19 free fermions in a nonomino

· · A · ·
B C D E ·
F · G H I

A to I are unit squares. Spinless fermions fill the lowest 19 levels λₙ of the continuum −∇² in their union, which has hard walls. Bound each level and the total energy. Which level is sin πx sin πy?

Bounds are rounded outwards (lower ones down, upper ones up). Gaps and percentages come from the printed bounds.

With area 9, the Li–Yau bound on the sum is 2π×19²/9 ≥ 252.0. Cutting the region into rectangles, and freeing each side that isn't entirely wall, lowers every level. A rectangle's levels are π² times the sum of (half-waves/length)² along x and y:

piece | size | hard on | levels/π²
A | 1×1 | left, right, top | 1 + (1/2)² = 5/4; too high: 1 + (3/2)² = 13/4
BF | 1×2 | left, bottom, top | (1/2)² + (1/2)² = 1/2; (1/2)² + 1 = 5/4; (1/2)² + (3/2)² = 5/2; (3/2)² + (1/2)² = 5/2; too high: (3/2)² + 1 = 13/4
C | 1×1 | bottom, top | 0 + 1 = 1; 1 + 1 = 2; too high: 0 + 2² = 4
DE | 2×1 | right | (1/4)² + 0 = 1/16; (3/4)² + 0 = 9/16; (1/4)² + 1 = 17/16; (3/4)² + 1 = 25/16; (5/4)² + 0 = 25/16; (5/4)² + 1 = 41/16; too high: (7/4)² + 0 = 49/16
GHI | 3×1 | left, right, bottom | (1/3)² + (1/2)² = 13/36; (2/3)² + (1/2)² = 25/36; 1 + (1/2)² = 5/4; (4/3)² + (1/2)² = 73/36; (1/3)² + (3/2)² = 85/36; (2/3)² + (3/2)² = 97/36; too high: (5/3)² + (1/2)² = 109/36

Hard partitions raise every level:

piece | size | levels/π²
A, C, I | 1×1 | 1 + 1 = 2; 1 + 2² = 5; 2² + 1 = 5; too high: 2² + 2² = 8
BF | 1×2 | 1 + (1/2)² = 5/4; 1 + 1 = 2; 1 + (3/2)² = 13/4; 2² + (1/2)² = 17/4; 1 + 2² = 5; 2² + 1 = 5; too high: 2² + (3/2)² = 25/4
DEGH | 2×2 | (1/2)² + (1/2)² = 1/2; (1/2)² + 1 = 5/4; 1 + (1/2)² = 5/4; 1 + 1 = 2; (1/2)² + (3/2)² = 5/2; (3/2)² + (1/2)² = 5/2; 1 + (3/2)² = 13/4; (3/2)² + 1 = 13/4; (1/2)² + 2² = 17/4; 2² + (1/2)² = 17/4; (3/2)² + (3/2)² = 9/2; 1 + 2² = 5; 2² + 1 = 5; too high: (3/2)² + 2² = 25/4

Crouzeix–Raviart levels μₙ on triangles of diameter at most h give 1/λₙ ≤ 1/μₙ + (0.1893h)² (Liu). This proves λ₂₄ ≥ 45.2, which lets the Lehmann–Goerisch method turn 23 piecewise polynomial Ritz functions into lower bounds. Level by level, there are four lower bounds and two upper ones:

n | ≥ cut | ≥ enclosing 5×3 box | ≥ Liu | ≥ Lehmann | ≤ Ritz | ≤ partitioned
1 | 0.61 | 1.49 | 4.15 | 4.1874 | 4.1875 | 4.94
2 | 3.56 | 2.67 | 8.06 | 8.1596 | 8.1598 | 12.34
3 | 4.93 | 4.64 | 9.53 | 9.6208 | 9.6209 | 12.34
4 | 5.55 | 4.78 | 11.49 | 11.5930 | 11.5931 | 12.34
5 | 6.85 | 5.96 | 12.32 | 12.4160 | 12.4161 | 19.74
6 | 9.86 | 7.41 | 14.18 | 14.2773 | 14.2774 | 19.74
7 | 10.48 | 7.93 | 15.67 | 15.7812 | 15.7813 | 19.74
8 | 12.33 | 10.26 | 17.31 | 17.4441 | 17.4442 | 19.74
9 | 12.33 | 10.70 | 19.60 | 19.7392 | 19.7393 | 19.74
10 | 12.33 | 10.96 | 21.87 | 22.1386 | 22.1388 | 24.68
11 | 15.42 | 11.44 | 22.92 | 23.1818 | 23.1820 | 24.68
12 | 15.42 | 13.42 | 24.26 | 24.5324 | 24.5327 | 32.08
13 | 19.73 | 14.25 | 27.45 | 27.7963 | 27.7966 | 32.08
14 | 20.01 | 15.30 | 29.35 | 29.7212 | 29.7216 | 32.08
15 | 23.30 | 16.18 | 30.83 | 31.3023 | 31.3029 | 41.95
16 | 24.67 | 17.94 | 33.17 | 33.7075 | 33.7084 | 41.95
17 | 24.67 | 18.59 | 34.44 | 34.9921 | 34.9930 | 41.95
18 | 25.29 | 19.12 | 35.98 | 36.6481 | 36.6500 | 44.42
19 | 26.59 | 19.73 | 37.87 | 38.7082 | 38.7107 | 49.35

Below, bracketing sums the cut and partitioned columns, and the finer Liu row and the last row sum theirs. The other rows are separate runs. Rows with a polynomial degree use Lehmann–Goerisch and Ritz, on meshes that are plain or graded towards the re-entrant corners. Liu's totals are compared with the last upper bound.

method | size | total ≥ | total ≤ | gap/upper | time
bracketing | 5 and 5 pieces | 273 | 506 | 46% | –
Liu, h = 0.35 | 396 edges | 350.2 | – | 16% | 40 ms
Liu, h = 0.088 | 6768 edges | 410.4 | – | 1.3% | 0.7 s
degree 2 | 109 functions | no bound, as Ritz value 23 is 48.64 | 445.0 | – | 7 ms
degree 3 | 271 functions | 380 | 419 | 9.3% | 30 ms
degree 3, graded | 781 functions | 404 | 417 | 3.1% | 50 ms
degree 5, graded | 3711 functions | 415.9471 | 415.9563 | 0.0022% | 0.3 s

The function sin πx sin πy vanishes on every grid line, so 2π² = 19.739… is an exact level. Only the enclosure of λ₉ contains it, so it is that level, and simple. It has 9 nodal domains, which is all that Courant's theorem allows.